Band bottom of a centred rectangular array of antidots with plane group c2mm

A particle in the infinite continuum has H = −∇²/(4π²) + V. The cell is spanned by perpendicular vectors of lengths 1 and 1.5, with the extra translation (1/2, 1/2). With centres in fractional coordinates, V = 12 in a disc of radius 0.14 centred at (0, 1/2); V = 12 in discs of radius 0.11 centred at (0, 0.15) and (0, 0.85); and V = 0 elsewhere. Bound its least energy E₀.

Bounds are rounded outwards (lower ones down, upper ones up), and each term in a sum's upper bound is rounded up. Percentage widths come from the printed numbers.

The discs fill f = 2×π×0.14²/1.5 ≈ 0.08210 and 4×π×0.11²/1.5 ≈ 0.101369 of the cell. So ⟨V⟩ ≈ 2.2016, its variance is σ² ≈ 21.5724, and 0 ≤ E₀ ≤ 2.21. Wave vectors are listed in the reciprocal basis, so exp(2πi G·r) is periodic for integers G = (h, j) with h + j even, and |G|² = h² + (4/9)j². The ground state is periodic, and every wave but the constant has kinetic energy t = |G|² ≥ 13/9. Temple's bound fails, since 13/9 doesn't exceed ⟨V⟩. Capping all those t at 13/9 lowers H to 13/9 + V minus 13/9 times the projector on the constant. So E is a lower bound if 13/9 + V − E is positive, with harmonic mean at least 13/9. At E = 0.24 that mean is 1/(0.0821/(13/9 + 11.76) + 0.101369/(13/9 + 11.76) + 0.816531/(13/9 − 0.24)) ≈ 1.445.

The Fourier coefficients are V(G) = Σ V f F S, where F = 2J₁(x)/x at x = 2π|G| × radius, and S is the mean of exp(−2πi G·r) over the centres. Let w sum |V(G)|² over a set of equivalent G, so that by Parseval the w total σ². Off the constant, H ≥ t, so by the Schur complement any E below 13/9 with Σ w/(t − E) ≤ ⟨V⟩ − E is a lower bound. Try E = −1.02, with F and w calculated from unrounded values:

G | count | t | x | F | S | w | w/(t + 1.02) ≤
(1, 1) | 4 | 13/9 | 1.06, 0.83 | 0.867, 0.916 | −1, 0.588 | 0.158 | 0.065
(0, 2) | 2 | 16/9 | 1.17, 0.92 | 0.838, 0.898 | 1, −0.309 | 0.476 | 0.171
(2, 0) | 2 | 4 | 1.76, 1.38 | 0.660, 0.779 | 1, 1 | 5.109 | 1.018
(1, 3) | 4 | 5 | 1.97, 1.55 | 0.588, 0.730 | −1, −0.951 | 8.110 | 1.348
(2, 2) | 4 | 52/9 | 2.11, 1.66 | 0.536, 0.692 | 1, −0.309 | 0.287 | 0.043
(0, 4) | 2 | 64/9 | 2.35, 1.84 | 0.453, 0.631 | 1, −0.809 | 0.0613 | 0.008
(3, 1) | 4 | 85/9 | 2.70, 2.12 | 0.326, 0.533 | −1, 0.588 | 0.0143 | 0.002
(2, 4) | 4 | 100/9 | 2.93, 2.30 | 0.248, 0.468 | 1, −0.809 | 0.187 | 0.016

The remaining 7.17, or 33% of σ², has t ≥ 109/9 and adds at most 0.547. The total, 3.218, is under ⟨V⟩ − E ≥ 3.221, so E₀ ≥ −1.02, which is worse than 0.24, and even than min V.

Now keep all waves below t = Λ, and write [g] for a function's matrix in them. Schur's bound subtracts ([V²] − [V]²)/(Λ − E) from [V]. Capping the kinetic energy at Λ replaces [V] by [1/(Λ + V − E)]⁻¹ − Λ + E, since a positive g is at least [1/g]⁻¹. Either way, E is a lower bound if t plus that matrix has no eigenvalue below E.

waves | Λ | Ritz (upper) | Schur | capped | width/(⟨V⟩ − E₀) | time
1 | 13/9 | 2.21 | −2.84 | 0.24 | 141% | 5 ms
7 | 4 | 1.83 | −1.59 | 0.55 | 91% | 6 ms
23 | 100/9 | 0.84 | 0.64 | 0.72 | 8.6% | 9 ms
69 | 277/9 | 0.816 | 0.765 | 0.776 | 2.9% | 17 ms
201 | 85 | 0.8027 | 0.7937 | 0.7945 | 0.59% | 81 ms
597 | 256 | 0.8009 | 0.7989 | 0.7990 | 0.14% | 0.8 s

So 0.7990 ≤ E₀ ≤ 0.8009. The table's percentages take ⟨V⟩ − E₀ as 1.4007. From 69 waves on, the width falls about as Λ^−1.4. The Ritz state has kinetic energy 0.51, and 0.84% and 1.6% of its weight in the two sets of discs, which fill 8.2% and 10%.

Second-order perturbation theory has Σw/t ≈ 0.109 + 0.268 + 1.277 + 1.622 + 0.050 + 0.009 + 0.002 + 0.017, plus at most 0.593. Its energy, in [−1.75, −1.15], is provably too low.

At other strengths:

V scaled by | ⟨V⟩ | capped, one wave | E₀ from 201 waves
−1 | −2.20 | −10.85 | [−7.931, −7.896]
0.25 | 0.55 | 0.18 | [0.385, 0.387]
1 | 2.20 | 0.24 | [0.7945, 0.8027]
4 | 8.81 | 0.25 | [1.108, 1.149]